A ±J spin glass on the honeycomb lattice, repeating every 18 sites

The infinite honeycomb lattice consists of the integer points (x, y) with x − y not divisible by 3, with metric R² = x² + xy + y². Spins σ = ±1 have H = −Σ J σσ′, with bonds on the pairs at R² = 1. The couplings have periods (3,3) and (−3,6). A cell's sites are a (1,0), b (0,1), c (2,1), d (0,2), e (1,2), f (3,2), g (−1,3), h (1,3), i (2,3), j (−1,4), k (0,4), l (2,4), m (−2,5), n (0,5), o (1,5), p (−1,6), q (1,6), r (0,7). Two letters name a bond, which may cross into the next cell. Unless listed, J = 1.

Sample 1: J = −1 on ab, ap, cr, hk, jm.
Sample 2: J = −1 on de, fr, lo, oq.
Sample 3: J = −1 on de, fm, fr, gq, lo, no, np.
Sample 4: J = −1 on am, bd, cr, dg, fi, gj, hi, il, jk, no, np, oq, qr.

Bound each sample's ground-state energy per cell, E₀, over all configurations of the infinite lattice.

Per cell, E = −S + 2W, where S is the sum of the strengths |J|, and W is that sum over the broken (positive) terms. A loop with a negative product of J is frustrated: it must break a bond. If such loops are weighted so that those through each term add to at most its strength, their total weight is at most W. Those tried here repeat no letter, and loops must close in the infinite lattice.

Sample 1 has S = 27. Its shortest candidates have 6 terms (ablifm, cehifr, cpnoqr, dehkjg, fmjgqr, hilonk), and the best weights give W ≥ 3.
The certificate puts weight 1 on ablifm, cpnoqr, dehkjg. So E₀ ≥ −27 + 2·3 = −21.
Setting σ = +1 only on a, m breaks cr, fm, hk, so W = 3 and E₀ = −21. A ground state can break terms with spare strength only at zero density, and here these are ap, bd, ce, fr, gq, hi, jm, kn, lo.

Sample 2 has S = 27. Its shortest candidates have 6 terms (abdecp, cehifr, cpnoqr, dehkjg, fmjgqr, hilonk), and the best weights give W ≥ 3.
The certificate puts weight 1 on abdecp, fmjgqr, hilonk. So E₀ ≥ −27 + 2·3 = −21.
Setting σ = +1 only on o breaks de, fr, no, so W = 3 and E₀ = −21. Strength is spare on am, bl, cr, dg, eh, fi, jk, np, oq.

Sample 3 has S = 27. Its shortest candidates have 6 terms (abdecp, ablifm, amjknp, cehifr, dehkjg, fmjgqr), and the best weights give W ≥ 3.
The certificate puts weight 1/2 on amjknp, abdecp, ablifm, cehifr, dehkjg, fmjgqr. So E₀ ≥ −27 + 2·3 = −21.
Setting σ = +1 only on c, e, o, p, q, r breaks ap, eh, fm, so W = 3 and E₀ = −21. Strength is spare on bd, bl, cp, cr, dg, gq, hi, hk, il, kn, lo, no, np, oq, qr.

Sample 4 has S = 27. Its shortest candidates have 6 terms (abdecp, ablifm, amjknp, bdgqol, cehifr, cpnoqr, dehkjg, hilonk), and the best weights give W ≥ 4.
The certificate puts weight 1/2 on amjknp, abdecp, ablifm, bdgqol, cpnoqr, cehifr, dehkjg, hilonk. So E₀ ≥ −27 + 2·4 = −19.
Setting σ = +1 only on d, f, i, j, m, n, r breaks de, fi, kn, oq, so W = 4 and E₀ = −19. Strength is spare on fm, fr, gj, gq, jm, qr.

All this took 0.2 s.